Casimir inequalities for a spin-(1, 1, 3/2) Heisenberg strip with three sites, one heptagon and one octagon per cell

Each cell n ∈ ℤ has spins aₙ, bₙ and cₙ of lengths 1, 1 and 3/2 (ħ = 1), and

H = Σₙ [aₙ·bₙ + aₙ·bₙ₊₁ + bₙ·cₙ + cₙ·aₙ₊₂].

Bound the ground-state energy per cell, e, in exact rationals by adding angular momenta.

Bounds and percentage ranges are rounded outwards (lower ends down, upper ends up), but a fraction's decimal after ≈ is rounded to the nearest. The gap and percentages come from the printed bounds.

Averaged over n, let x = ⟨aₙ·bₙ⟩, y = ⟨aₙ·bₙ₊₁⟩ and z = ⟨bₙ·cₙ + cₙ·aₙ₊₂⟩/2, so that e = x + y + 2z. A block here is two groups of spins, with one coupling inside each and one between them. The pairs in a group of total length A add up to [A(A + 1) − Σs(s + 1)]/2, and groups of lengths A ≥ B have a scalar product in [−B(A + 1), AB]. A block's lowest level, averaged over its images under the lattice's symmetries, is a linear inequality on the means, and a linear program combines these.

Single bonds give x ≥ −2, y ≥ −2 and z ≥ −5/2, so e ≥ −2 − 2 − 5 = −9.

Blocks of three spins:
- b₁·(a₁ + c₁) ≥ −1×(5/2 + 1), so x + z ≥ −7/2 (the last optimum had −9/2).
- b₂·(a₁ + c₂) ≥ −1×(5/2 + 1), so y + z ≥ −7/2 (was −9/2).
Then e = (x + z) + (y + z) ≥ −7/2 − 7/2 = −7. An optimal point is x = −3/2, y = −3/2, z = −2.

Blocks of up to four spins:
- b₂·(a₁ + a₂ + c₂) ≥ −1×(7/2 + 1), so x + y + z ≥ −9/2 (was −5).
- c₁·(b₁ + a₃) ≥ −3/2×(2 + 1), so z ≥ −9/4.
Then e = (x + y + z) + z ≥ −9/2 − 9/4 = −27/4 = −6.75. An optimal point is x = −1, y = −5/4, z = −9/4. Such blocks of five or six gain nothing in x, y and z alone.

Bring in the uncoupled p = ⟨cₙ·aₙ₊₁ + cₙ·bₙ₊₁⟩/2, q = ⟨aₙ·cₙ + cₙ·bₙ₊₂⟩/2, r = ⟨aₙ·aₙ₊₁ + bₙ·bₙ₊₁⟩/2 and t = ⟨aₙ·cₙ₊₁ + cₙ·bₙ₊₃⟩/2, which must cancel in the end:
- With a₁ + a₂ + c₂ of length ½, 3/2, 5/2 or 7/2, 7 b₂·(a₁ + a₂ + c₂) + 2 (a₁·a₂ + a₁·c₂ + a₂·c₂) is at least −7 − 7 = −14, −35/2 − 4 = −43/2, −49/2 + 1 = −47/2 or −63/2 + 8 = −47/2, so 7x + 7y + 7z + 2q + 2r + 2t ≥ −47/2.
- With b₁ + c₁ of length ½, 3/2 or 5/2, −3 b₂·(b₁ + c₁) + 2 b₁·c₁ is at least −3/2 − 5 = −13/2, −9/2 − 2 = −13/2 or −15/2 + 3 = −9/2, so 2z − 3p − 3r ≥ −13/2.
- With c₁ + a₂ of length ½, 3/2 or 5/2, −5 a₁·(c₁ + a₂) + 2 c₁·a₂ is at least −5/2 − 5 = −15/2, −15/2 − 2 = −19/2 or −25/2 + 3 = −19/2, so 2p − 5q − 5r ≥ −19/2.
- With a₁ + a₂ of length 0, 1 or 2, −4 c₂·(a₁ + a₂) + 3 a₁·a₂ is at least 0 − 6 = −6, −6 − 3 = −9 or −12 + 3 = −9, so −4q + 3r − 4t ≥ −9.
- a₁·c₂ ≤ 1×3/2, so t ≤ 3/2.
Then e = (1/7)(7x + 7y + 7z + 2q + 2r + 2t) + (121/129)z + (4/129)(2z − 3p − 3r) + (2/43)(2p − 5q − 5r) + (4/301)(−4q + 3r − 4t) − (10/43)t ≥ −47/14 − 363/172 − 26/129 − 19/43 − 36/301 − 15/43 = −3395/516 ≈ −6.5795. An optimal point is x = −987/860, y = −601/645, z = −9/4, p = 1/129, q = 107/86, r = 85/129, t = 3/2.

All two-group blocks of up to six among nine consecutive spins (ordered a₁, b₁, c₁, a₂, …), with 17 unknowns, give e ≥ −6.5080 from 15 inequalities, a separate certificate that is not printed. The uncoupled p, q, r and t were picked with hindsight, by trying subsets of the means in this program's certificate.

From above, take products of blocks in which two groups at full length are coupled to their least total spin. The projection theorem gives the moments, and a bond between blocks has their product. Periods of 1, 2 and 3 cells were searched.
- Single spins, repeated every two cells: point a₁, b₁, c₂ up and c₁, a₂, b₂ down. Then x = 1, y = −1 and z = −3/2, so e ≤ −3.
- Pairs, repeated every two cells: couple c₁ with a₃ to total spin ½, pointing up, so that ⟨c₁·a₃⟩ = −5/2, ⟨cᶻ₁⟩ = 5/6 and ⟨aᶻ₃⟩ = −1/3; likewise c₂ with b₂, pointing down; point a₂ up and b₁ down. Then x = 1/3, y = (−1/9 − 1)/2 = −5/9 and z = (−2×5/6 − 2×5/2)/4 = −5/3, so e ≤ −32/9 ≈ −3.5556.
- Up to five spins, repeated every two cells: couple b₁ + a₃ (spin 2) with c₁ to total spin ½, pointing up, so that, for example, ⟨b₁·c₁⟩ = −9/4, ⟨bᶻ₁⟩ = 1/2 and ⟨cᶻ₁⟩ = −1/2; likewise b₂ + a₄ with c₂, pointing down. Then x = 1/4, y = −1/4 and z = −9/4, so e ≤ −9/2 = −4.5.

Numerically, locally translation-invariant density matrices on 7 spins certify e ≥ −6.422 (2 s for the best cluster tried), and a matrix-product state of bond dimension 32 certifies e ≤ −5.815 (3 s). The gap between the rational bounds −6.5080 (from all two-group blocks) and −9/2 is 2.01, about 35% of |e| ≈ 5.815. By the numerical bounds, the rational lower bound's own error is 4 to 35% of that gap.

The matrix-product state has x = −0.868, y = −1.003, z = −1.972, p = −0.402, q = 0.822, r = 0.390 and t = 1.120 (uncertified). Its excess over −3395/516, which includes its own error, is the sum of each inequality's slack times its multiplier:

inequality | slack | multiplier | product
7x + 7y + 7z + 2q + 2r + 2t ≥ −47/2 | 1.263 | 1/7 | 0.180
z ≥ −9/4 | 0.278 | 121/129 | 0.261
2z − 3p − 3r ≥ −13/2 | 2.592 | 4/129 | 0.080
2p − 5q − 5r ≥ −19/2 | 2.636 | 2/43 | 0.123
−4q + 3r − 4t ≥ −9 | 2.402 | 4/301 | 0.032
t ≤ 3/2 | 0.380 | 10/43 | 0.088

These products, from the rounded means, add up to 0.764.

With coupling J on the z bonds, e = x + y + 2Jz. Keep to coupled pairs. Other blocks then matter too:
- a₁·(b₁ + b₂) ≥ −1×(2 + 1), so x + y ≥ −3.

J | optimal x, y, z | e ≥
0 to 1/2 | −1, −2, −3/2 | −3 − 3J
1/2 to 4 | −1, −5/4, −9/4 | −9/4 − (9/2)J